Bound states of a tree with four attractive vertices and four leads

The wires are AB, AC, CD, CE, DF, DG, FH, GI, IJ of length 1. Half-infinite leads start at B, G and J (two of them). A continuous ψ has the energy ∫ψ′² + Σαψ(vertex)², with α = −3 at D, E, G and H; α = 0 at C and J; α = 2 at A, B, F and I. Count the levels λ = −κ² below the continuum, and bound them.

Bounds on λ and κ are rounded outwards (lower ones down, upper ones up), and for the supersolution κ coth κℓ is rounded down and κ/sinh κℓ up. Percentages come from the printed bounds, and are rounded up.

For given vertex values, named after the vertices, the least energy is approached with ψ linear on the wires and nearly constant on the leads:

4A² + 3B² + 3C² − 2E² + 4F² − G² − 2H² + 4I² + J² − 2AB − 2AC − 2CD − 2CE − 2DF − 2DG − 2FH − 2GI − 2IJ
= 3(B − A/3)² + (11/3)(A − 3C/11)² − 2(E + C/2)² + (71/22)(C − 22D/71)² − 2(H + F/2)² + (9/2)(F − 2D/9)² − (340/639)(D + 639G/340)² + (299/340)(G − 340I/299)² + (856/299)(I − 299J/856)² + (557/856)J².

With three negative squares, there are exactly three negative levels.

Cutting every wire at its midpoint lowers all levels, and forcing ψ = 0 at a vertex's neighbours raises the lowest. Either way, each attractive vertex is left at the centre of a star, whose κ solves one equation.

vertex | cut star | pinned star
D | κ[3 tanh(κ/2)] = 3, κ ≤ 1.544 | unbound: Σ1/ℓ = 3 ≥ 3
E, H | κ[tanh(κ/2)] = 3, κ ≤ 3.244 | κ[coth(κ)] = 3, κ ≥ 2.98
G | κ[1 + 2 tanh(κ/2)] = 3, κ ≤ 1.371 | κ[1 + 2 coth(κ)] = 3, κ ≥ 0.691

So −10.6 ≤ λ₁ ≤ −8.88.

For given vertex values, the least energy plus κ²∫ψ² is a quadratic form. Its matrix Q has the diagonal α + κ×(leads) + Σκ coth κℓ and the off-diagonals −κ/sinh κℓ. At κ = 3, (κ coth κℓ, κ/sinh κℓ) is (3.014, 0.300) for ℓ = 1. Rounded down and applied to (1, 1, 1, 1, 22, 1, 1, 22, 1, 1), Q gives

A: 8.028×1 − 0.300×(1 + 1) = 7.428
B: 8.014×1 − 0.300×1 = 7.714
C: 9.042×1 − 0.300×(1 + 1 + 22) = 1.842
D: 6.042×1 − 0.300×(1 + 1 + 1) = 5.142
E: 0.014×22 − 0.300×1 = 0.008
F: 8.028×1 − 0.300×(1 + 22) = 1.128
G: 6.028×1 − 0.300×(1 + 1) = 5.428
H: 0.014×22 − 0.300×1 = 0.008
I: 8.028×1 − 0.300×(1 + 1) = 7.428
J: 9.014×1 − 0.300×1 = 8.714

Such a positive vector with no negative row (a supersolution) makes Q positive semidefinite, so λ₁ ≥ −9. In general Q has one negative pivot for each level below −κ². Take the pivots from A to J.

At κ = 2.997 they are 8.02, 8.00, 9.02, 6.03, 0.0020, 8.01, 6.01, 0.00074, 8.01, 8.99, and at 2.996 the negative one is H's −0.00025, so −8.9821 ≤ λ₁ ≤ −8.9760.
At κ = 2.995 they are 8.02, 7.99, 9.02, 6.02, 7.4×10⁻⁶, 7.97, 5.97, −0.0013, 8.00, 8.99, and at 2.994 the negative ones are E's −0.00098 and H's −0.0022, so −8.9701 ≤ λ₂ ≤ −8.9640.
At κ = 1.123 they are 4.78, 4.37, 4.02, 1.00, −1.80, 4.12, 0.139, −1.90, 0.272, 1.18, and at 1.122 the negative ones are E's −1.8, H's −1.9 and J's −1.9, so −1.2612 ≤ λ₃ ≤ −1.2588.

Against those upper bounds, κ² of the deepest cut stars overstates the binding energies by at most 18%, 18% and 90%, and the supersolution, with κ set just above the numerical ground state's, overstates the first by at most 0.27%.